Combining N-representability conditions on a budget: 10 electrons in 8 orbitals of the cation C[NH+]=C=O with its C1–N bond stretched to 3.15 Å

The cation C₂H₄NO⁺ (SMILES C[NH+]=C=O, with its heavy atoms numbered from the left), with its C1–N bond stretched from 1.47 to 3.15 Å. Its heavy atoms lie in the xy plane. Bond lengths in Å: N–C3 1.25; C3–O 1.13; N–H8 1.02. We keep 10 electrons in 8 localized RHF/cc-pVDZ orbitals, and freeze the other 20. Filled in the mean field: 1 = sp(O), 2 = σ(N–H8), 3 = sp(N), 4 = πz(C3–O), 5 = πz(N–C3). Empty: 6 = p(C1), 7 = πz*(N–C3–O), 8 = σ*(N–H8).

H = Σ h_pq E_pq + ½ Σ (pq|rs)(E_pq E_rs − δ_qr E_ps), where E_pq = a_p†a_q + b_p†b_q, and a and b annihilate up and down electrons. Our bounds are for this finite model, defined by these rounded integrals, with h_pq = h_qp, (pq|rs) = (qp|rs) = (rs|pq) and all others zero. Repulsion integrals under 8 were replaced by their mean field. All energies are in millihartree.
h11 = −4346, h22 = −4455, h33 = −4237, h44 = −4138, h55 = −4184, h66 = −1835, h77 = −3737, h88 = −3288, h12 = −5, h13 = −8, h23 = −155, h26 = −44, h28 = −570, h36 = 351, h38 = −56, h45 = −4, h47 = −94, h57 = −215, h68 = 15
(11|11) = 895, (11|22) = 183, (11|33) = 194, (11|44) = 659, (11|55) = 224, (11|66) = 111, (11|77) = 410, (11|88) = 169, (22|22) = 736, (22|33) = 497, (22|44) = 220, (22|55) = 507, (22|66) = 174, (22|77) = 369, (22|88) = 657, (33|33) = 667, (33|44) = 233, (33|55) = 524, (33|66) = 226, (33|77) = 388, (33|88) = 461, (44|44) = 686, (44|55) = 278, (44|66) = 121, (44|77) = 471, (44|88) = 201, (55|55) = 570, (55|66) = 180, (55|77) = 448, (55|88) = 455, (66|66) = 610, (66|77) = 151, (66|88) = 167, (77|77) = 531, (77|88) = 330, (88|88) = 661
(14|14) = 76, (17|17) = 32, (23|23) = 36, (25|25) = 35, (27|27) = 14, (28|28) = 158, (35|35) = 47, (36|36) = 18, (37|37) = 22, (38|38) = 27, (45|45) = 12, (47|47) = 106, (57|57) = 106, (58|58) = 18, (78|78) = 9
(11|23) = −14, (11|28) = 17, (11|36) = −14, (11|38) = −8, (11|45) = −20, (11|47) = 175, (11|57) = −70, (22|23) = 47, (22|26) = 17, (22|28) = 53, (22|36) = −52, (22|38) = 35, (22|45) = −15, (22|47) = −54, (22|57) = 113, (33|23) = 27, (33|28) = 125, (33|36) = −70, (33|38) = 18, (33|45) = −15, (33|47) = −56, (33|57) = 116, (44|23) = −17, (44|28) = 25, (44|36) = −18, (44|38) = −8, (44|47) = 122, (44|57) = −85, (55|23) = 9, (55|26) = 13, (55|28) = 115, (55|36) = −56, (55|38) = 9, (55|47) = −69, (55|57) = 85, (66|26) = −16, (66|28) = 17, (66|36) = 47, (66|47) = −12, (66|57) = 20, (77|23) = −10, (77|26) = 11, (77|28) = 73, (77|36) = −38, (77|45) = 20, (77|47) = −30, (77|57) = −42, (88|23) = 41, (88|26) = 14, (88|36) = −47, (88|38) = 31, (88|45) = −15, (88|47) = −45, (88|57) = 104
(14|15) = −10, (14|17) = 46, (15|17) = −8, (23|28) = 8, (23|38) = 27, (23|57) = 25, (25|27) = 20, (25|35) = 17, (25|37) = 15, (25|58) = 20, (25|78) = 14, (27|35) = 14, (27|37) = 10, (27|58) = 13, (27|78) = 10, (28|36) = −19, (28|38) = 9, (28|47) = −14, (28|57) = 42, (35|37) = 28, (35|58) = 12, (35|78) = 11, (36|57) = −16, (37|58) = 10, (37|78) = 8, (38|57) = 17, (45|47) = −23, (45|57) = −26, (58|78) = 12

What is the best lower bound on the energy E of the lowest singlet that we can find, if the conditions that we add to P, Q and G may cost 8000 in all? The variational 2-RDM (two-electron reduced density matrix) lower bound, or bootstrap, is a semidefinite program. Its unknowns are the one- and two-body moments (expectation values), and it minimizes ⟨H⟩ under conditions that the true state meets. The moments that it finds, the minimizer, need not be those of any state. They can be taken real, and averaged over spin rotations and the changes of orbitals' signs that leave H unchanged. We start with the sum rules ⟨N⟩ = 10, ⟨E_pq N⟩ = 10⟨E_pq⟩ and ⟨S²⟩ = 0, and with ⟨O†O⟩ ≥ 0 for every O that removes two electrons (the P condition), adds two (Q) or moves one (G).

For orbital 1, say, α1 = a1†a1, β1 = b1†b1, α1′ = 1 − α1, n1 = E11, m1 = 2 − n1, S1 is its spin, and z1, s1 and d1 project on zero, single and double occupation. A configuration lists the number of electrons in each orbital. The upper bound comes from a truncated configuration-interaction (CI) trial state, here multireference CISD (up to two electrons moved from 22222000 or 22220020), at −25540.742. Its main configurations, with their weights rounded down, are 22222000 97.2%, 22220020 0.87%, 20222002 0.67%, 22202020 0.56%, 21221011 0.17%, 22121110 0.08%. We build several such states with the help of full CI, which is affordable here, and pick one with a small error. Full CI also guides the search, by showing how much is left to gain. Numbers are computed in floating point unless they are called proved. Proved bounds are rounded outwards. Unproved energies and gains can be off by 1 in their last digit, as we round them so that they add up. Working uses the printed numbers, an expectation value given without working uses the unrounded moments, and a 0 may be a small number rounded.

P, Q and G give −25545.989, which leaves a gap of 5.247. We show a few of the moments, rounded, in units of 10⁻⁴. We mostly pick ones that differ a lot from the trial state's, or that a test below depends on.
moment | meaning | trial state | minimizer
n6 | electrons in p(C1) | 21 | 208
m4m5 | holes in πz(C3–O) times holes in πz(N–C3) | 3 | 135
m4n7 | holes in πz(C3–O) times electrons in πz*(N–C3–O) | 239 | 373
m5n7 | holes in πz(N–C3) times electrons in πz*(N–C3–O) | 398 | 517
S5·S6 | spin correlation of πz(N–C3) and p(C1) | 0 | −59
E54² | a pair from πz(C3–O) to πz(N–C3) | 141 | 154
E74² | a pair from πz(C3–O) to πz*(N–C3–O) | −1487 | −1746
Against the trial state, the minimizer changes the terms of H that move no electrons by +8.64. Among the others, it saves most on moving a pair from πz(C3–O) to πz*(N–C3–O) (−2.74), then a pair from σ(N–H8) to σ*(N–H8) (−1.78), then two electrons from sp(N) and πz(N–C3) to πz*(N–C3–O) and σ*(N–H8) (−1.33).
With K = n6 + n7 + n8 electrons excited, ⟨K(K − 1)⟩/⟨K⟩ would be 1 for double excitations alone. It is 0.99 in the trial state and 1.92 in the minimizer, whose excitations come in larger bunches.

Erdahl's T1 condition is ⟨O†O + OO†⟩ ≥ 0 for any sum O of products of three annihilators. The three-body terms cancel. T2 is like T1, but for products of a creator followed by two annihilators. The negative eigenvalues of the whole T1 matrix, over spin orbitals, add up to −1026 in those units, with most weight on products of the orbitals 258 (10%), 457 (10%), 467 (6%) and 268 (5%). Those of T2 add up to −5767, led by 7†57 (3%), 5†46 (3%), 4†57 (2%) and 7†46 (2%).

To find the numbered tests, we scan thousands of simple inequalities at the minimizer, and pick a few that it breaks, favouring short ones with a large estimated gain.

(1) X = α4′ + α5′ − α7 takes integer values, so X(X − 1) ≥ 0.
⟨½X(X − 1)⟩ = ⟨α7 + α4′α5′ − α4′α7 − α5′α7⟩ = 186 + 34 − 96 − 135 = −11, which is impossible. The trial state gives 5.2.

(2) X = m4 + m5 − n7, or 4 less the electrons in πz(C3–O), πz(N–C3) and πz*(N–C3–O), takes integer values, so X² ≥ X.
⟨X⟩ = ⟨m4 + m5 − n7⟩ = 198 + 306 − 372 = 132
⟨X²⟩ = ⟨m4 + m5 + n7 + 2 z4 + 2 z5 + 2 d7 + 2 m4m5 − 2 m4n7 − 2 m5n7⟩ = 198 + 306 + 372 + 2(81) + 2(101) + 2(176) + 2(135) − 2(373) − 2(517) = 82
⟨½X(X − 1)⟩ = ½(82) − ½(132) = −25, which is impossible. The trial state gives 10.3.

(3) An orbital that is empty or doubly occupied acts as a spin ½ (Anderson's pseudospin), which adding a pair flips. W = ¼[(n4 − 1)(n5 − 1) + (E45² + E54²)] is a product of the pseudospins of πz(C3–O) and πz(N–C3). It is ¼ or −¾ if neither is singly occupied, and otherwise 0. So W ≤ ¼(1 − s5).
⟨¼(1 − s5) − W⟩ = ⟨¼ m4 + ½ z5 − ¼ m4m5 − ½ E54²⟩ = ¼(198) + ½(101) − ¼(135) − ½(154) = −10.75, which is impossible. The trial state gives 4.5.

(4) This tests the amplitude for moving a pair from πz(C3–O) to πz(N–C3) with the T1 operators u = a5b5a7 and v = a4b4a7, writing (u,v) for ⟨u†v + vu†⟩.
(u,u) = ⟨α5β5α7 + α5′β5′α7′⟩ = ⟨α7 + α5′β5′ − α5′α7 − β5′α7⟩ = 186 + 101 − 135 − 124 = 28
(v,v) = ⟨α4β4α7 + α4′β4′α7′⟩ = ⟨α7 + α4′β4′ − α4′α7 − β4′α7⟩ = 186 + 81 − 96 − 91 = 80
(u,v) = ⟨a5†b5†b4a4⟩ = 77
For O = 3u − 2v, (O,O) = 9(28) + 4(80) − 12(77) = −352, which is impossible. The trial state gives 176.

T2′ extends T2 by letting each of its two squares add its own single annihilators, on any of the same orbitals, to O. Braces limit O to some orbitals. Three sets in braces give the orbitals for each of O's three factors. We can ask that a few orbitals have a positive reduced density matrix, with only the electron numbers and spins that the other orbitals can complete. Its higher moments are new unknowns, shared with any other condition on those orbitals.
A condition's cost is its number of Lagrange multipliers: one for an equation or inequality, and r(r + 1)/2 for each spin block with r rows, which makes 6304 for P, Q and G. Its least eigenvalue is that of its matrix at the current minimizer, in the moments' units, with a row for each distinct product of operators. Its gain is the rise in the bound when we add it and solve again. A density matrix has a row for each allowed state. Higher moments are chosen to make the least eigenvalue as large as possible, even where kept conditions share them.
These are the candidates, each tried on its own. Some come from the tests. The others are of types drawn at random, with any orbitals picked from many choices for a large estimated gain, at this minimizer or at the one with another candidate added.
condition | cost | least eigenvalue | gain
(a) density matrix of {4,5} | 15 | −6.0 | 0.094
(b) density matrix of {4,5,7} | 105 | −3.4 | 0.987
(c) T1 on {2}{3,5,7,8}{2,3,5,7,8} | 231 | −21 | 0.651
(d) density matrices of {3,4,5,7} and {4,5,6,7} | 1804 | −1.9 | 1.843
(e) T2 on {4,5,6,7}†{4,5,7}{4,5,6,7} | 2130 | −75 | 1.177
(f) T2 on {4,5,6,7} | 2380 | −75 | 1.177
(g) T2′ on {2,4,5,6,7}†{4,5,7}{4,5,6,7} | 4120 | −111 | 1.424
(h) T2′ on {2,3,5,7,8}†{2,8}{3,5,7,8} | 4285 | −36 | 1.368

Do the gains add? We try some pairs.
conditions | cost | sum of their gains | gain together
(a) and (f) | 2395 | 1.271 | 1.177
(a) and (h) | 4300 | 1.462 | 1.421
(b) and (e) | 2235 | 2.164 | 1.300
(b) and (f) | 2485 | 2.164 | 1.300
(b) and (g) | 4225 | 2.411 | 1.546
(b) and (h) | 4390 | 2.355 | 2.211
(c) and (e) | 2361 | 1.828 | 1.971
(c) and (f) | 2611 | 1.828 | 1.971
(c) and (h) | 4516 | 2.019 | 1.417
(d) and (g) | 5924 | 3.267 | 1.852
(d) and (h) | 6089 | 3.211 | 3.187
(e) and (f) | 4510 | 2.354 | 1.177
Of these pairs, (d) and (g) overlap most, by 1.415. (c) and (e) help each other most, by 0.143.

These are all the combinations that fit the budget and leave no room for another candidate.
conditions | cost | sum of their gains | gain together
(a), (b), (c), (d), (e) and (f) | 6665 | 5.929 | 2.583
(a), (b), (c), (d) and (g) | 6275 | 4.999 | 2.586
(a), (b), (c), (d) and (h) | 6440 | 4.943 | 3.209
(a), (b), (c), (e) and (g) | 6601 | 4.333 | 2.245
(a), (b), (c), (e) and (h) | 6766 | 4.277 | 2.763
(a), (b), (c), (f) and (g) | 6851 | 4.333 | 2.245
(a), (b), (c), (f) and (h) | 7016 | 4.277 | 2.763
We keep (a), (b), (c), (d) and (h). Adding up the separate gains would have chosen (a), (b), (c), (d), (e) and (f), and lost 0.626.

The gap is now 2.038. What is still wrong with the minimizer? The unit is now 10⁻⁵.
moment | meaning | trial state | minimizer
n6 | electrons in p(C1) | 206 | 548
z3 | sp(N) empty | 44 | 108
m4n8 | holes in πz(C3–O) times electrons in σ*(N–H8) | 26 | 593
S3·S6 | spin correlation of sp(N) and p(C1) | −129 | −213
E74² | a pair from πz(C3–O) to πz*(N–C3–O) | −14871 | −15670
Against the trial state, the minimizer changes the terms of H that move no electrons by +3.98. Among the others, it saves most on moving a pair from πz(C3–O) to πz*(N–C3–O) (−0.85), then a pair from σ(N–H8) to σ*(N–H8) (−0.68), then a pair from sp(O) to πz*(N–C3–O) (−0.53).
⟨K(K − 1)⟩/⟨K⟩ is 1.39, against 0.99 in the trial state.

The negative eigenvalues of T1 add up to −2014, led by 238 (8%), 236 (8%), 258 (6%) and 368 (6%). Those of T2 add up to −17713, led by 5†36 (3%), 5†38 (2%), 8†28 (2%) and 3†25 (2%).

(5) The spin of p(C1) can couple to sp(N) only while that holds one electron, and S3·S6 is −¾ in a singlet and ¼ in a triplet. So S3·S6 ≥ −¾ s3.
⟨¾ s3 + S3·S6⟩ = ¾(242) + (−213) = −31.5, which is impossible. The trial state gives 31.

(6) Let T = S1 + S3 + S6, the spin of sp(O), sp(N) and p(C1), and X = s6 − s1 − s3. If just 6 is singly occupied, X = 1 and a spin is left over, so T² ≥ ¾. Otherwise X ≤ 0. So T² ≥ ¾X.
⟨T² − ¾X⟩ = ⟨(3/2) s1 + (3/2) s3 + 2 S1·S3 + 2 S1·S6 + 2 S3·S6⟩ = (3/2)(1) + (3/2)(242) + 2(10) + 2(−14) + 2(−213) = −69.5, which is impossible. The trial state gives 63.

Leaving out each addition in turn would lose 0.000, 0.000, 0.022, 0.921 and 0.626. So the density matrix of {4,5,7}, for one, could now be dropped. For comparison, P, Q and G would leave 1.964 with all of T1 at a cost of 15792, or 0.499 with all of T2′ at a cost of 164856.

For the conditions that we kept, the Lagrange multipliers write H as a constant plus terms with nonnegative expectation values (a sum-of-squares certificate, too long to print). Rounding them and the trial state, checking in exact arithmetic and rounding the result outwards proves −25542.780 ≤ E ≤ −25540.741.
Evaluating the certificate in the trial state shows where the remaining gap is, rounded so as to add up: 0.072 in P, 0.488 in Q, 0.809 in G, 0.039 in T1 on {2}{3,5,7,8}{2,3,5,7,8}, 0.242 in the density matrices of {3,4,5,7} and {4,5,6,7} and 0.388 in T2′ on {2,3,5,7,8}†{2,8}{3,5,7,8}. The other conditions have under 0.001 each. Full CI gives −25541.195, so 0.453 of the gap is the trial state's own error.